Weighted clusters for a compass–Heisenberg-type model on an eight-coordinated tetragonal net, K = −1, J = 0.3

Spins 1/2 with Pauli matrices σ = (X, Y, Z) sit on an infinite eight-coordinated tetragonal net. Its 3D cell has two sites (A1, A2), and A2(−1,0,0) is A2 shifted by (−1,0,0) cells. Each cell's eight bonds are equivalent, with K = −1: x-bonds A1–A2(−1,0,0), A1–A2(1,0,1), A1–A2(0,−2,0), A1–A2(−1,−1,1); y-bonds A1–A2, A1–A2(−1,0,1), A1–A2(−1,−2,0), A1–A2(1,−1,1).
H = Σ K σᵞᵢσᵞⱼ + J Σ σᵢ·σⱼ counts each bond once, with J = 0.3. Here γ is the bond's own axis. Bound the ground-state energy per site, e.

Bounds are rounded outwards (lower ones down, upper ones up), and a tiny safety margin can shift even round values. Unless stated otherwise, gaps and percentages come from the printed numbers.

Let k be the mean of ⟨σᵞσᵞ⟩ over the bonds and c that of ⟨σ·σ⟩ over the bonds. Then e = −4k + 1.2 c. A symmetry that permutes the bonds' axes permutes X, Y and Z with them, by a rotation that includes time reversal if the permutation is odd. One bond is diagonal in Bell states, with levels 0.1, 1.3, −0.7, −0.7. Term by term, e ≥ −4 × 0.7 = −2.8000.

Any state bounds e from above. These repeat a unit along the given cell vectors, perhaps with commuting or disjoint gates on top, so that interval arithmetic can evaluate them on the infinite lattice.
optimized unit | repeated by | e ≤
ten unentangled spins | (2,0,1) (1,−1,−1) (1,−2,0) | −1.52 + 10⁻⁶
ten spins with 40 commuting gates exp(−iθSᶻSᶻ), one a bond, in local axes | (2,0,1) (1,−1,−1) (1,−2,0) | −1.5977
one 16-site and one 4-site cluster | (2,−1,0) (1,2,0) (1,1,2) | −1.5558
one 16-site and one 4-site cluster joined by five 4-site gates | (2,−1,0) (1,2,0) (1,1,2) | −1.5750

For Anderson's cluster bound, spread one cell's total couplings, −8 for k and 2.4 for c, over the matching terms in a cluster, to make an operator W. Averaged over its symmetry copies, ⟨W⟩ = 2e in the ground state, so e ≥ λ/2 for its lowest eigenvalue λ. The weights can be tuned, and other terms added with weights that cancel over equivalent places, since neither changes that average. These are six of 50 clusters tried with tuned weights, each the best trade-off of bound and simplicity in its size range, except IV, picked as a weaker contrast:
I, a square with one of its 24 neighbours: A1, A2, A1(1,0,0), A2(0,−2,0), A2(0,0,1)
II, a square with three of its 24 neighbours: A1, A2, A1(1,0,0), A2(0,−2,0), A2(0,0,1), A2(1,0,1), A2(0,−1,1)
III, a square with four of its 24 neighbours and one further site: A1, A2, A1(1,0,0), A2(0,−2,0), A1(1,0,−1), A1(−1,0,−1), A1(1,−1,−1), A1(−1,−1,−1), A2(0,−1,0)
IV, A1 with its eight neighbours: A1, A2, A2(−1,0,0), A2(1,0,1), A2(−1,0,1), A2(0,−2,0), A2(−1,−2,0), A2(1,−1,1), A2(−1,−1,1)
V, a square with four of its 24 neighbours and three further sites: A1, A2, A1(1,0,0), A2(0,−2,0), A1(1,0,−1), A1(−1,0,−1), A1(1,−1,−1), A1(−1,−1,−1), A2(0,−1,0), A2(2,−1,0), A2(−2,−1,0)
VI, a square with eight of its 24 neighbours and one further site: A1, A2, A1(1,0,0), A2(0,−2,0), A1(1,0,−1), A1(−1,0,−1), A1(1,−1,−1), A1(−1,−1,−1), A2(0,−1,0), A2(1,0,0), A2(−1,0,0), A2(1,−2,0), A2(−1,−2,0)

The table has certified lower bounds on e, with the number of free weights in brackets. The gap is from a row's best bound to the best trial state's energy, relative to that energy's magnitude, 1.5977.
cluster | sites | bonds | equal weights | tuned weights | added pair terms | added four-site terms | gap | seconds
I | 5 | 5 | −2.2601 | −2.1921 (8) | −1.9894 (20) | −1.9690 (33) | 23% | 0.1
II | 7 | 7 | −2.2127 | −2.1523 (12) | −1.9125 (53) | not run | 20% | 0.7
III | 9 | 12 | −1.9072 | −1.9072 (4) | −1.8862 (15) | not run | 18% | 0.4
IV | 9 | 8 | −2.1729 | none free | none free | none free | 36% | 0.1
V | 11 | 16 | −1.9226 | −1.8658 (6) | −1.8419 (24) | not run | 15% | 2
VI | 13 | 16 | −1.9415 | −1.8787 (6) | −1.8066 (38) | not run | 13% | 31
On VI, tuned weights close 18% of the gap from −1.9415 and added pair terms 21%. The 7 sites of II beat the 9 of IV by 0.2604.

Number the sites of V from 1 to 11. Each row's terms share its weight evenly.
for | terms | equal weight | mean in a ground state of that W | tuned weight
k | 1–2, 1–4, 2–3, 3–4 | −2 | 0.606 | −2.545
k | 2–5, 2–6, 4–7, 4–8 | −2 | 0.563 | −2.42
k | 5–9, 6–9, 7–9, 8–9 | −2 | 0.534 | −2.127
k | 5–10, 6–11, 7–10, 8–11 | −2 | 0.625 | −0.908
c | 1–2, 1–4, 2–3, 3–4 | 0.6 | 0.695 | 0.895
c | 2–5, 2–6, 4–7, 4–8 | 0.6 | 0.238 | 0.763
c | 5–9, 6–9, 7–9, 8–9 | 0.6 | 0.127 | 0.392
c | 5–10, 6–11, 7–10, 8–11 | 0.6 | 0.293 | 0.35
Equal weights let c be 0.127 on 5–9 but 0.695 on the equivalent 1–2. Tuning gives these two terms the weights 0.098 and 0.22, and both means become 0.344 in a mixture of the tuned W's lowest states. With these rounded weights, interval Cholesky factorization proves W ≥ −3.7316, so e ≥ −1.8658.

That optimum still tells apart operators that the lattice makes equivalent. Added terms equalize the sets (a), (b) and (c) in turn, each the best of up to four tried, using seven of the 18 further free weights.
set | added terms | mean just before its turn | weight
(a) | X₂X₄, Y₂Y₄ | −0.175 | 0.32
(a) | X₅X₆, X₇X₈, Y₅Y₆, Y₇Y₈ | −0.334 | −0.29
(a) | X₉X₁₀, X₉X₁₁, Y₉Y₁₀, Y₉Y₁₁ | −0.268 | −0.03
(b) | X₁X₃, Y₁Y₃ | −0.286 | −0.24
(b) | X₄X₉, X₂X₉, Y₄Y₉, Y₂Y₉ | −0.197 | 0.25
(b) | X₅X₇, X₆X₈, Y₅Y₇, Y₆Y₈ | −0.211 | −0.01
(c) | Z₁Z₂, Z₁Z₄, Z₂Z₃, Z₃Z₄ | 0.004 | −0.07
(c) | Z₂Z₅, Z₂Z₆, Z₄Z₇, Z₄Z₈ | 0.015 | 0.04
(c) | Z₅Z₉, Z₆Z₉, Z₇Z₉, Z₈Z₉ | 0.031 | 0.13
(c) | Z₅Z₁₀, Z₆Z₁₁, Z₇Z₁₀, Z₈Z₁₁ | −0.017 | −0.1
The eight earlier weights are now −1.96, −2.56, −2.56, −0.92, 0.66, 0.84, 0.53, 0.37. With this rounding, W ≥ −3.6904, so e ≥ −1.8452, a gain of 0.0206. With unrounded weights, the three steps bring 75%, 18% and 7% of the gain. The table's −1.8419 comes from a separate certificate, with all 24 free weights tuned to seven decimals.

The best lower bound is the table's entry for VI with added pair terms, whose certificate isn't printed. So −1.8066 ≤ e ≤ −1.5977, which is 0.0777 to 0.2866 below the unentangled state's −1.52.
uncertified mean | optimum of cluster VI | best trial state | difference × coefficient in e
k | 0.5763 | 0.5264 | 0.1996
c | 0.4156 | 0.4232 | 0.0091
The last column adds up to 0.2087, which differs from cluster VI's gap of 0.2089 owing to rounding.

Retuning cluster V, without added terms, at other values of J gives these bounds, beside its uncertified means:
J | e ≥ | k | c
−0.3 | −3.4968 | 0.59 | 0.96
−0.1 | −2.7406 | 0.59 | 0.92
0.1 | −2.1997 | 0.60 | 0.46
0.5 | −2.0001 | 0.00 | −1.00
0.7 | −2.9029 | −0.12 | −1.21
1.1 | −4.9711 | −0.24 | −1.34
Used as a trial state at another J, the original ground state has energy e + (4c)(J − 0.3), which can't be below that row's bound. Since e ≤ −1.5977, J = 0.5 gives c ≥ (−2.0001 + 1.5977)/0.8 ≥ −0.503 and J = −0.1 gives c ≤ (−2.7406 + 1.5977)/(−1.6) ≤ 0.715.